Two-electron density-matrix bounds for formyl chloride (CHOCl), (14e, 11o)

The model geometry is planar Cs, with these bond lengths in Å: C–Cl 1.77; C–O 1.18; C–H 1.11. Angles: O–C–Cl 124°, H–C–Cl 110°. H is the Coulomb Hamiltonian of 14 electrons in the 11 natural orbitals of a ¹A′ CASSCF/def2-SVP solution, with 9 inner orbitals (8 a′, 1 a″) kept full. This finite model is defined by its integrals in double precision, and its lower bounds say nothing about the continuum.

Orbitals (Cs labels; main atomic weights):
1 (a′): on O; O 2s 82%, O 2p 9%
2 (a″): Cl 3pπ
3 (a′): σ(C–Cl); Cl 3p 54%, C 2p 30%
4 (a′): σ(C–O, C–H); C 2s 30%, O 2p 25%, H 1s 24%
5 (a′): σ(C–O); O 2p 49%, C 2p 37%
6 (a′): nonbonding; O 2p 77%, H 1s 10%
7 (a″): π(C–O); O 2p 65%, C 2p 32%
8 (a″): π*(C–O); C 2p 60%, O 2p 33%
9 (a′): σ*(C–Cl); C 2p 37%, Cl 3p 25%, C 2s 13%, non-valence 11%
10 (a′): σ*(C–O, C–H); C 2s 36%, H 1s 26%, C 2p 12%
11 (a′): σ*(C–O, C–H); C 2p 43%, H 1s 24%

The determinant Φ with occupations |22222220000⟩ lies at −572.5597 hartree. E is H's lowest singlet eigenvalue, in millihartree (mEh) from there, and −E will be called the correlation energy. How closely does each positivity condition bound E, and what does it forbid?

Energy bounds are rounded outwards (lower ones down, upper ones up). The gaps and percentages that follow come from the printed numbers, and are rounded down where marked ≥.

⟨H⟩ is linear in the one- and two-electron density matrices (the moments), so its minimum under conditions that every state obeys is a lower bound, here certified in interval arithmetic. The minimizing moments are called the optimum. With annihilators a, occupations n = a†a and their total N, ⟨B†B⟩ ≥ 0 for any linear combination B of monomials aa (D), a†a† (Q) or a†a (G). For aaa (T1) or a†aa (T2), the three-electron terms cancel in ⟨B†B + BB†⟩ ≥ 0. The moments are spin-invariant, and obey the sum rules ⟨X(N − 14)⟩ = ⟨XS_z⟩ = 0 for X = 1 or a†a. So the 14 electrons form 28 singlet and 63 triplet pairs, and the 8 holes 10 and 18. The 2,041 distinct moments fill blocks of these sizes.
operators | A′ | A″
D, Q, spin 0 | 42 | 24
D, Q, spin 1 | 31 | 24
G, spin 0 | 73 | 48
G, spin 1 | 73 | 48
T1, spin 1/2 | 240 | 200
T1, spin 3/2 | 80 | 85
T2, spin 1/2 | 728 | 603
T2, spin 3/2 | 320 | 285

H couples Φ by V = 183 mEh to a function with occupations |22222202000⟩ that lies Δ = 986 above it, so those two alone reach about Δ/2 − √(V² + Δ²/4) = −33. Full CI (16,542 ¹A′ functions) gives a state Ψ with the leading weights |22222220000⟩ 0.931, |22222202000⟩ 0.017, |22222111100⟩ 0.0086, |22221211001⟩ 0.0036, |22022220200⟩ 0.0030, |22221211010⟩ 0.0030 and occupations 1.998, 1.997, 1.986, 1.984, 1.977, 1.974, 1.941, 0.064, 0.036, 0.025, 0.019. Ψ proves E ≤ −145.593 and is numerically exact, so a lower bound's gap to that is its own slack. Among cheaper upper bounds, CISD (237 functions) gives −135.2, CISDT (1,440 functions) gives −138.2 and CISDTQ (5,042 functions) gives −145.16.

In the ladder, Pauli caps each spin orbital at one electron. An eigenvalue is the least value of a condition's mean square over B with coefficients of norm 1, and the last column has those below −10⁻⁵ of the next two conditions, at each optimum.
conditions | E ≥ | gap | gap over −E | seconds | eigenvalues
D | −18398 | 18252.407 | 12537% | 2.7 | Q −5.8, G −41
D+Pauli | −14629 | 14483.407 | 9948% | 2.1 | Q −1.0, G −12
DQ | −938 | 792.407 | 544% | 2.4 | G −1.4, T1 −0.33
DG | −193.3 | 47.707 | 33% | 3.3 | Q −0.056, T1 −0.047
DQG | −167.0 | 21.407 | 15% | 4.1 | T1 −0.0070, T2 −0.012
DQG+T1 | −157.15 | 11.557 | 7.9% | 8.8 | T2 −0.0050
DQG+T2 | −146.351 | 0.758 | 0.52% | 106 | –
DQG+T1+T2 | −146.351 | 0.758 | 0.52% | 107 | –

D alone lets orbital 3 [σ(C–Cl)] hold 5.17 electrons, and Pauli closes 21% of the D gap.

The D+Pauli optimum violates Q, for example on orbital 2 [Cl 3pπ]. For B = a†₂↑a†₂↓, B†B = (1−n₂↑)(1−n₂↓) = 1 − n₂↑ − n₂↓ + n₂↑n₂↓ has the rounded mean 0.000 in Ψ, but −0.991 in that optimum. In all, Q closes 95% of the D+Pauli gap. Imposing this inequality alone gives E ≥ −14140, or 3.6% of the gain from Q.

The DQ optimum violates G, for example on orbitals 2 [Cl 3pπ] and 10 [σ*(C–O, C–H)]. For B = a†₂↑a₁₀↓, B†B = (1−n₂↑)n₁₀↓ = n₁₀↓ − n₂↑n₁₀↓ has the rounded mean 0.000 in Ψ, but −0.068 in that optimum. In all, G closes 97% of the DQ gap. Imposing this inequality alone gives E ≥ −936, or 0.3% of the gain from G. All of G on these 2 orbitals gives E ≥ −936, or 0.3% of that gain.

The DG optimum violates Q, for example on orbitals 1 [on O], 7 [π(C–O)] and 8 [π*(C–O)]. Take B₁ = a†₈↑a†₈↓, B₂ = a†₇↑a†₇↓ and B₃ = a†₁↑a†₁↓.
rounded mean of | Ψ | DG
B₁†B₁ = (1−n₈↑)(1−n₈↓) = 1 − n₈↑ − n₈↓ + n₈↑n₈↓ | 0.956 | 0.943
B₂†B₂ = (1−n₇↑)(1−n₇↓) = 1 − n₇↑ − n₇↓ + n₇↑n₇↓ | 0.019 | 0.020
B₃†B₃ = (1−n₁↑)(1−n₁↓) = 1 − n₁↑ − n₁↓ + n₁↑n₁↓ | 0.001 | 0.003
B₁†B₂ = a₈↓a₈↑a†₇↑a†₇↓ = a†₇↑a†₇↓a₈↓a₈↑ | −0.131 | −0.149
B₁†B₃ = a₈↓a₈↑a†₁↑a†₁↓ = a†₁↑a†₁↓a₈↓a₈↑ | −0.022 | −0.076
B₂†B₃ = a₇↓a₇↑a†₁↑a†₁↓ = a†₁↑a†₁↓a₇↓a₇↑ | 0.003 | −0.002
For B = B₁ + 3B₂ + 3B₃, the last column gives ⟨B†B⟩ = 0.943 + 9×0.020 + 9×0.003 − 6×0.149 − 6×0.076 − 18×0.002 = −0.236, against 0.272 in Ψ. In all, Q closes 55% of the DG gap. Imposing this 3×3 block alone gives E ≥ −191.3, or 7.6% of the gain from Q. All of Q on these 3 orbitals gives E ≥ −190.2, or 12% of that gain.

The DQG optimum violates T1, for example on orbitals 4 [σ(C–O, C–H)], 5 [σ(C–O)], 6 [nonbonding] and 10, 11 [σ*(C–O, C–H)]. Take B₁ = a₁₀↑a₅↑a₄↑ and B₂ = a₁₁↑a₆↑a₅↑ (braces are anticommutators).
rounded mean of | Ψ | DQG
{B₁†, B₁} = n₄↑n₅↑n₁₀↑ + (1−n₄↑)(1−n₅↑)(1−n₁₀↑) = 1 − n₄↑ − n₅↑ − n₁₀↑ + n₄↑n₅↑ + n₄↑n₁₀↑ + n₅↑n₁₀↑ | 0.0028 | 0.0012
{B₂†, B₂} = n₅↑n₆↑n₁₁↑ + (1−n₅↑)(1−n₆↑)(1−n₁₁↑) | 0.0032 | 0.0002
{B₁†, B₂} = −[n₅↑ + (1−n₅↑)]a†₄↑a†₁₀↑a₁₁↑a₆↑ = −a†₄↑a†₁₀↑a₁₁↑a₆↑ | 0.0015 | 0.0017
In the last column the cross term's size exceeds the Cauchy–Schwarz limit √(0.0012×0.0002) = 0.0005. For B = B₁ − B₂, ⟨B†B + BB†⟩ = 0.0012 + 0.0002 − 2×0.0017 = −0.0020, against 0.0030 in Ψ. In all, T1 closes 46% of the DQG gap. Imposing this 2×2 block alone gains next to nothing. All of T1 on these 5 orbitals gives E ≥ −166.3, or 7.1% of the gain from T1.

The DQG optimum violates T2, for example on orbitals 5 [σ(C–O)] and 10, 11 [σ*(C–O, C–H)]. Take B₁ = a†₁₁↓a₁₀↑a₅↑ and B₂ = a†₁₀↓a₁₁↑a₅↑.
rounded mean of | Ψ | DQG
{B₁†, B₁} = n₅↑n₁₀↑(1−n₁₁↓) + (1−n₅↑)(1−n₁₀↑)n₁₁↓ = n₁₁↓ + n₅↑n₁₀↑ − n₅↑n₁₁↓ − n₁₀↑n₁₁↓ | 0.0077 | 0.0074
{B₂†, B₂} = n₅↑(1−n₁₀↓)n₁₁↑ + (1−n₅↑)n₁₀↓(1−n₁₁↑) | 0.0038 | 0.0013
{B₁†, B₂} = −[n₅↑ + (1−n₅↑)]a†₁₀↑a†₁₀↓a₁₁↓a₁₁↑ = −a†₁₀↑a†₁₀↓a₁₁↓a₁₁↑ | −0.0029 | −0.0042
In the last column the cross term's size exceeds the Cauchy–Schwarz limit √(0.0074×0.0013) = 0.0031. For B = B₁ + 2B₂, ⟨B†B + BB†⟩ = 0.0074 + 4×0.0013 − 4×0.0042 = −0.0042, against 0.0113 in Ψ. In all, T2 closes 96% of the DQG gap. Imposing this 2×2 block alone gains next to nothing. All of T2 on these 3 orbitals gains next to nothing.

The DQG+T1 optimum violates T2, for example on orbitals 1 [on O] and 8 [π*(C–O)]. For B = a†₁↓a₈↑a₁↑, {B†, B} = n₁↑(1−n₁↓)n₈↑ + (1−n₁↑)n₁↓(1−n₈↑) = n₁↓ − n₁↑n₁↓ + n₁↑n₈↑ − n₁↓n₈↑ has the mean 0.0002 in Ψ, but −0.0002 in that optimum. In all, T2 closes 93% of the DQG+T1 gap. Imposing this inequality alone gives E ≥ −157.11, or 0.4% of the gain from T2. All of T2 on these 2 orbitals gives E ≥ −157.11, or 0.4% of that gain.

The optima's moments, here and above, are uncertified. In this selection, n with no arrow counts both spins, and S is an orbital's spin.
rounded mean of | Ψ | DQG+T1+T2 | DQG+T1 | DQG | DQ
n₁ | 1.998 | 1.998 | 1.997 | 1.997 | 1.802
n₂ | 1.997 | 1.997 | 1.993 | 1.995 | 1.882
n₃ | 1.986 | 1.986 | 1.982 | 1.978 | 1.855
n₄ | 1.984 | 1.984 | 1.982 | 1.978 | 1.728
n₅ | 1.977 | 1.976 | 1.975 | 1.974 | 1.704
n₆ | 1.974 | 1.973 | 1.968 | 1.966 | 1.669
n₇ | 1.941 | 1.941 | 1.937 | 1.933 | 1.712
n₈ | 0.064 | 0.065 | 0.077 | 0.087 | 0.616
n₉ | 0.036 | 0.036 | 0.040 | 0.040 | 0.400
n₁₀ | 0.025 | 0.025 | 0.028 | 0.029 | 0.345
n₁₁ | 0.019 | 0.019 | 0.021 | 0.025 | 0.287
a†₈↑a†₈↓a₇↓a₇↑ | −0.131 | −0.131 | −0.138 | −0.141 | −0.344
a†₉↑a†₉↓a₃↓a₃↑ | −0.056 | −0.056 | −0.067 | −0.072 | −0.135
a†₉↑a†₉↓a₆↓a₆↑ | −0.054 | −0.055 | −0.063 | −0.064 | −0.215
S₇·S₈ | −0.013 | −0.012 | −0.012 | −0.012 | 0.006
S₆·S₉ | −0.009 | −0.009 | −0.009 | −0.010 | −0.063

So −146.351 ≤ E ≤ −145.593. CISD provably holds at least 135.2/167.0 ≥ 80.9% of the correlation energy by DQG, and 135.2/146.351 ≥ 92.3% by DQG+T1+T2.